Stability against breakup of charges (+4, −3, −3, +3) of masses (∞, 5, 5, 1) in a plane

Four point charges move in a continuous plane, with H = Σ pᵢ²/2mᵢ + Σᵢ<ⱼ qᵢqⱼ/rᵢⱼ and ħ = 1. Particles 1 to 4 have charges +4, −3, −3, +3 and masses ∞, 5, 5, 1. E is the bottom of the spectrum, with identical particles symmetric in space. Labels such as 12 name groups of particles. Is there a bound state, and by how much?

All bounds are rounded outwards (lower ones down, upper ones up), with T and the required −V rounded up. Percentages come from the printed numbers and, except the first trial function's, are rounded down.

By the HVZ theorem the continuum starts at the lowest breakup into two fragments. A trial energy proves binding only against lower bounds on those. A fragment with no attraction counts as 0, and a pair with attraction −g/r and ν = 1/mᵢ + 1/mⱼ has −2g²/ν. Triples are bounded below by a verified local energy (Barta) or by their pairs. Upper bounds come from Gaussians or from their own breakups. Rounded outwards:
12, 13: g = 12, ν = 0.2, energy −1440
24, 34: g = 9, ν = 1.2, energy −135
123: [−1859.28, −1851.90], at least 28% below its pair 12
124, 134: [−1442.28, −1440.00], not shown to be below its pair 12
234: [−159.95, −158.98], at least 17% below its pair 24

The breakups, up to symmetry, are:
fragments | their charges | energy
123 + 4 | −2, +3 | [−1859.28, −1851.90]
12 + 34 | +1, 0 | −1575
124 + 3 | +4, −3 | [−1442.28, −1440.00]
234 + 1 | −3, +4 | [−159.95, −158.98]
14 + 23 | +7, −6 | 0
The lowest is 123 + 4. If the lowest breakup has oppositely charged fragments, their 1/r tail binds them. So it's enough to get below the breakups whose fragments aren't oppositely charged, which lie at or above −1575.00 (12 + 34). The fragments 123 + 4 already do, so the system is bound whatever a trial function gives.

A first trial function is exp(−Σ aᵢⱼrᵢⱼ²), with a₁₂ = a₁₃ = 3000, a₂₄ = a₃₄ = 21 and the rest zero. Its kinetic energy is Σaν ≈ (2 × 3000 × 0.2 + 2 × 21 × 1.2) ≈ 1250. Each ⟨1/r⟩ is √(2π/Ω), where Ω is the pair's resistance in a network of conductances aᵢⱼ: Ω₁₂ = Ω₁₃ = 3.322×10⁻⁴, Ω₁₄ = 0.02398, Ω₂₃ = 6.620×10⁻⁴, Ω₂₄ = Ω₃₄ = 0.02398. The potential energy is −24 × 137.5 + 12 × 16.19 + 9 × 97.42 − 18 × 16.19 ≈ −2520. The total, about −1270, is 32% short of −1859.28.

Sums of such Gaussians, symmetrized and with every aᵢⱼ locally optimized as a random search adds terms, under a growing cap on their widths, give in ball arithmetic the upper bounds U. Margins are relative, and rounded down.
Gaussians | U | margin below −1859.28 | below −1851.90 (no proof) | seconds
1 | −1544 | −17.0% | −16.7% | 0.03
3 | −1850 | −0.500% | −0.103% | 0.09
8 | −1902 | 2.29% | 2.70% | 0.3
20 | −1918.11 | 3.16% | 3.57% | 1.0
60 | −1922.34 | 3.39% | 3.80% | 2.5
200 | −1922.66 | 3.40% | 3.82% | 11

U first passes −1859.28 with eight Gaussians. The system is bound, by at least 63.3. A separate splitting of H into triples gives E ≥ −1981.1, so the binding energy is at most 130.

In the last trial state (⟨1/r⟩ is rounded so as to raise the energy, and ⟨r⟩ is uncertified):
pairs | qᵢqⱼ | ⟨1/r⟩ | ⟨r⟩ | ⟨r⟩ of the pair alone
12, 13 | −12 | 187.29 | 0.0119 | 0.00833
14 | +12 | 21.335 | 0.0865 | –
23 | +9 | 88.185 | 0.0188 | –
24, 34 | −9 | 22.217 | 0.0869 | 0.0667
Its potential energy is thus V ≤ −3845.1, and its kinetic energy is found to be T ≤ 4635.0/m₂ + 4635.0/m₃ + 68.689/m₄. For other masses the same state, best dilated, gives E ≤ −V²/(4T). That proves binding if it's below each breakup whose fragments don't have opposite charges, since a 1/r tail binds any that do. For example:
change | T | E ≤ | those breakups ≥ | verdict
m₂ × 0.5 | 2849.7 | −1297.0 | −1555.8 (13 + 24) | undecided
m₂ × 0.9 | 2025.7 | −1824.6 | −1572.6 (13 + 24) | bound
m₂ × 1.1 | 1838.5 | −2010.4 | −1719.0 (12 + 34) | bound
m₂ × 2 | 1459.2 | −2533.0 | −3015.0 (12 + 34) | undecided
m₄ × 0.5 | 1991.4 | −1856.0 | −1513.7 (12 + 34) | bound
m₄ × 0.9 | 1930.4 | −1914.7 | −1563.6 (12 + 34) | bound
m₄ × 1.1 | 1916.5 | −1928.6 | −1586.1 (12 + 34) | bound
m₄ × 2 | 1888.4 | −1957.3 | −1671.5 (12 + 34) | bound
m₂ and m₃ × 0.5 | 3776.7 | −978.6 | −835.8 (12 + 34) | bound
m₂ and m₃ × 0.9 | 2128.7 | −1736.3 | −1428.6 (12 + 34) | bound
m₂ and m₃ × 1.1 | 1754.2 | −2107.0 | −1721.1 (12 + 34) | bound
m₂ and m₃ × 2 | 995.69 | −3712.1 | −3027.3 (12 + 34) | bound
At the original masses it's enough that −V ≥ 3781.5 > √(4 × 1922.7 × 1859.28). The repulsions add up to at most 1050 and can only raise thresholds, so they could all be 6.0% stronger.